Free energy of the spin-½ XYZ model on the cubic net of linked octahedra at T = 8

The infinite cubic net of linked octahedra has sites A to F in each cell (x,y,z). The bonds are A–B, A–C, A–D, A–E, A–F(0,0,−1), B–C, B–D, B–E(0,−1,0), B–F, C–D(−1,0,0), C–E, C–F, D–E, D–F, E–F and their translates, where a bare letter means cell 0. Each site has Pauli matrices X, Y, Z, and H is the sum of XᵢXⱼ + 2 YᵢYⱼ + 3 ZᵢZⱼ over bonds. Bound f = −T ln tr e^(−H/T) per site.

Bounds are rounded outwards (lower ones down, upper ones up). Gaps and their scale Δ come from the printed numbers, and Δ is rounded up.

Cover the lattice with copies of a tile of N sites. The product of their Gibbs states gives Nf ≤ −T ln tr e^(−H_tile/T) + ⟨cut bonds⟩ (Gibbs–Bogoliubov).

The tile 1 = A, 2 = B, 3 = C, 4 = D, 5 = E, 6 = F has these levels.
even number of ↓: −17.832, −8 − 4√5 (×2), −16.176, −10 − 2√5 (×2), −8 (×3), −10 + 2√5 (×2), −4 (×3), 0 (×6), −8 + 4√5 (×2), 4 (×3), 8 (×3), 11.721, 21.113, 36.455, 36.719
odd number of ↓: −24, −6 − 2√37 (×2), −16.452 (×3), −14.708, −12 (×3), −4√3 (×2), 0 (×4), 3.645 (×3), −6 + 2√37 (×2), 4√3 (×2), 11.526, 12 (×3), 12.808 (×3), 24, 27.181
With them unrounded, the trace is e^(3) + 2e^(2.27) + e^(2.23) + 2e^(2.12) + 3e^(2.06) + … ≈ 170.46, and the cut bonds average zero, so f ≤ −6.8513.

Now order the sites by z, then y, then x, then letter. Give each a shield, a few earlier sites, and let h be its bonds to earlier sites. By strong subadditivity, f is at least the mean over sites of ⟨h⟩ − T[S(site and shield) − S(shield)]. Each term alone is at least −T ln λmax(R), where R is e^(−h/T) traced over the site.
A has the earlier neighbour F(0,0,−1), and R = 2.251. Its shield then grows by D(−1,0,0), E(0,−1,0), F(0,1,−1).
B has the earlier neighbours A, E(0,−1,0), and R has eigenvalues 2.000, 2.402, 2.739, 2.942. Its shield then grows by D(−1,0,0), E(1,−1,0).
C has the earlier neighbours B, A, D(−1,0,0), and R has eigenvalues 2.251 (×4), 2.852 (×2), 3.887 (×2). Its shield then grows by F(0,1,−1).
D has the earlier neighbours B, A, and R has eigenvalues 2.000, 2.402, 2.739, 2.942. Its shield then grows by C, E(1,−1,0).
E has the earlier neighbours D, C, A, and R has eigenvalues 2.251 (×4), 2.852 (×2), 3.887 (×2). Its shield then grows by B.
F has the earlier neighbours E, D, C, B, and R spans 2.000 to 5.513.
So −(4/3) ln(2.251 × 2.942 × 3.887 × 2.942 × 3.887 × 5.513) gives f ≥ −9.86. The Markov entropy decomposition instead minimizes that mean over density matrices that agree wherever their images under H's symmetries overlap, with shields grown to k sites. Its gap to the best tiling's f ≤ −6.8513 is given relative to Δ = 1.79, the most that the best lower bound lets f lie below −T ln 2.
k | unknown averages | f ≥ | gap/Δ | time
1 | 48 | −7.6035 | 42% | 0.4 s
2 | 51 | −7.5716 | 40% | 0.4 s
3 | 87 | −7.3688 | 29% | 0.6 s
4 | 399 | −7.3350 | 27% | 3 s

These are some uncertified averages in the density matrices that attain those bounds, with a dash where none of them holds the sites.
average | k = 1 | k = 2 | k = 4
⟨XX⟩ on A, B | −0.131 | −0.129 | −0.128
⟨YY⟩ on A, B | −0.183 | −0.181 | −0.170
⟨ZZ⟩ on A, B | −0.251 | −0.254 | −0.224
⟨XX⟩ on A, F(0,0,−1) | −0.210 | −0.196 | −0.201
⟨YY⟩ on A, F(0,0,−1) | −0.299 | −0.284 | −0.276
⟨ZZ⟩ on A, F(0,0,−1) | −0.424 | −0.438 | −0.395
⟨ZZ⟩ on A, D(−1,0,0) | 0.290 | 0.313 | 0.110
⟨ZZ⟩ on F(0,0,−1), D(−1,0,0) | – | −0.627 | −0.154
⟨ZZ⟩ on D, C | 0.620 | 0.636 | 0.238

With translations as the only lattice symmetry, k = 3 gives −7.4320. For comparison, the high-temperature series −T ln 2 − (35/2)T⁻¹ + 33T⁻² − (53/4)T⁻³ is no bound. It is set beside the bounds on f here.
T | k = 3 ≥ | tiles ≤ | series
32 | −22.701 | −22.585 | −22.696
16 | −12.085 | −11.842 | −12.058
8 | −7.369 | −6.851 | −7.243
4 | −5.802 | −4.777 | −5.292
2 | −5.675 | −4.096 | −3.543